Cutting a 12-site piece of the triangular lattice into fragments: lower bounds in the attractive Hubbard model

The sites, with one orbital each, lie on a triangular grid:

   1   2   3   4
 5   6   7   8   9
      10  11
        12

The 22 nearest-neighbour bonds are 1–2–3–4, 5–6–7–8–9, 10–11–12, 1–5, 1–6, 2–6, 2–7, 3–7, 3–8, 4–8, 4–9, 6–10, 7–10, 7–11, 8–11 and 10–12. The Hamiltonian is H = −t Σ hᵢⱼ + U Σ nᵢ↑nᵢ↓, where hᵢⱼ = Σσ (c†ᵢσ cⱼσ + h.c.) hops along a bond. Here t = 1 and U = −6, so energies are in units of t.

We bound E₀, the lowest energy of this finite lattice model with 14 electrons, using interacting pieces of at most four sites.

Bounds are rounded outwards (lower ones down, upper ones up). Gaps and percentages come from the printed numbers.

From above, the best determinant found gives −47.109 and a Lanczos vector of spin 0 over 627,264 determinants gives E₀ ≤ −48.906, with a hopping energy of −12.0. For a lower bound, put xᵢ = nᵢ − 1 and qᵢ = xᵢ²/2. Since Σxᵢ = 2, the on-site terms equal −6Σqᵢ − 6, and any multiple μ(Σxᵢ − 2) can be subtracted. If H is cut into pieces, E₀ is at least the sum of their lowest eigenvalues, each taken over all electron numbers N and spins S (Anderson's bound).

Start with the bonds. Each term is shared equally among those of the 22 pieces that contain it. Here μ = 1.2, which leaves a constant of −3.6. Like pieces share a row.

piece | how many | N, S | energy ≥
−h₁₂ − 2q₁ − 1.5q₂ − 0.4x₁ − 0.3x₂ | 2 | 2, 0 | −3.064
−h₁₅ − 2q₁ − 3q₅ − 0.4x₁ − 0.6x₅ | 2 | 2, 0 | −3.636
−h₁₆ − 2q₁ − 1.2q₆ − 0.4x₁ − 0.24x₆ | 2 | 2, 0 | −2.967
−h₂₃ − 1.5(q₂ + q₃) − 0.3(x₂ + x₃) | 2 | 2, 0 | −2.887
−h₂₆ − 1.5q₂ − 1.2q₆ − 0.3x₂ − 0.24x₆ | 4 | 2, 0 | −2.788
−h₂₇ − 1.5q₂ − q₇ − 0.3x₂ − 0.2x₇ | 4 | 2, 0 | −2.725
−h₅₆ − 3q₅ − 1.2q₆ − 0.6x₅ − 0.24x₆ | 2 | 2, 0 | −3.384
−h₆₇ − 1.2q₆ − q₇ − 0.24x₆ − 0.2x₇ | 2 | 2, 0 | −2.625
−h₁₀,₁₂ − 1.5q₁₀ − 3q₁₂ − 0.3x₁₀ − 0.6x₁₂ | 2 | 2, 0 | −3.475

So E₀ ≥ −3.6 − 2×3.064 − 2×3.636 − 2×2.967 − 2×2.887 − 4×2.788 − 4×2.725 − 2×3.384 − 2×2.625 − 2×3.475 = −69.728. The pieces' ground states disagree: ⟨q₆⟩ is 0.316 in {6, 7} but 0.378 in {5, 6} (the symmetry-averaged trial state has 0.407). Moving a little of a term to the piece where it contributes the higher energy raises the sum.

The next table tunes the shares, then adds a free-electron piece that spans the whole graph (its minimum is −Σ|one-electron levels|), and then lets overlapping pieces trade terms Sᵢ·Sⱼ, xᵢxⱼ and longer hops that cancel in the sum. Each entry has its own tuned μ.

pieces | how many | sites in each | equal | tuned | free piece | trades | gap/hopping energy | seconds
bonds | 22 | 2 | −69.49 | −68.19 | −56.82 | −56.82 | 66% | 2.7
connected triples | 46 | 3 | −61.21 | −54.02 | −53.61 | −53.50 | 38% | 13
triangles | 11 | 3 | −55.69 | −54.10 | −53.61 | −53.53 | 39% | 2.1
connected sets of four | 96 | 4 | −59.04 | −51.85 | −51.85 | −51.60 | 22% | 110
fused triangles (joined in pairs where they share a bond) | 11 | 4 | −54.07 | −51.85 | −51.85 | −51.65 | 23% | 1.4

For the connected sets of four, the three steps remove 71%, 0% and 2% of the equal shares' gap.

Here is a whole certificate on the fused triangles, with the shares from the column “tuned” rounded. Here μ = 0.65, which leaves a constant of −4.7. Copies are images under the symmetry (1↔4, 2↔3, 5↔9, 6↔8, 10↔11). A piece's slack is its mean in the symmetry-averaged trial state less its bound.

piece | copies | N, S | energy ≥ | slack
−0.45h₁₂ − (h₁₅ + h₅₆) − 0.7h₁₆ − 0.2h₂₆ − 4.2q₁ + 0.25q₂ − 6q₅ − 1.25q₆ − 0.5x₁ − 0.15x₂ − 0.65x₅ − 0.4x₆ | 2 | 6, 0 | −7.401 | 0.231
−0.55h₁₂ − 0.3(h₁₆ + h₂₆) − 0.2h₂₇ − 0.1h₆₇ − 1.8q₁ − 2.35q₂ − 0.35q₆ + 0.1q₇ − 0.15x₁ − 0.2x₂ − 0.1x₆ | 2 | 4, 0 | −2.967 | 0.231
−0.5h₂₃ − 0.25h₂₆ − 0.4h₂₇ − 0.3h₃₇ − 0.2h₆₇ − 2.85q₂ − 1.1q₃ + 0.1q₆ − 1.15q₇ − 0.2x₂ − 0.1(x₃ + x₇) + 0.05x₆ | 2 | 2, 0 | −3.340 | 0.388
−0.25(h₂₆ + h₇,₁₀) − 0.1h₂₇ − 0.35h₆₇ − 0.5h₆,₁₀ + 0.05q₂ − 3.05q₆ − 0.8q₇ − 1.55q₁₀ − 0.15x₆ − 0.1x₇ − 0.05x₁₀ | 2 | 2, 0 | −3.328 | 0.289
−0.35h₆₇ − 0.5h₆,₁₀ − 0.45h₇,₁₀ − 0.15h₇,₁₁ − 0.25h₁₀,₁₁ − 1.45q₆ − 1.2q₇ − 3.15q₁₀ + 0.05q₁₁ − 0.05x₆ − 0.1x₇ − 0.2x₁₀ | 2 | 2, 0 | −3.695 | 0.316
−0.15(h₇,₁₀ + h₇,₁₁) − 0.5h₁₀,₁₁ − (h₁₀,₁₂ + h₁₁,₁₂) + 0.1q₇ − 1.35(q₁₀ + q₁₁) − 6q₁₂ − 0.05x₇ − 0.4(x₁₀ + x₁₁) − 0.65x₁₂ | 1 | 6, 0 | −5.908 | 0.254

So E₀ ≥ −4.7 − 2×7.401 − 2×2.967 − 2×3.340 − 2×3.328 − 2×3.695 − 5.908 = −52.070. The slacks of all copies add up to 3.164, which is this certificate's gap, and 25% of that lies in the piece on {2, 3, 6, 7} and its image. The best entry in the table of all the cuts gives −51.60 ≤ E₀ ≤ −48.906.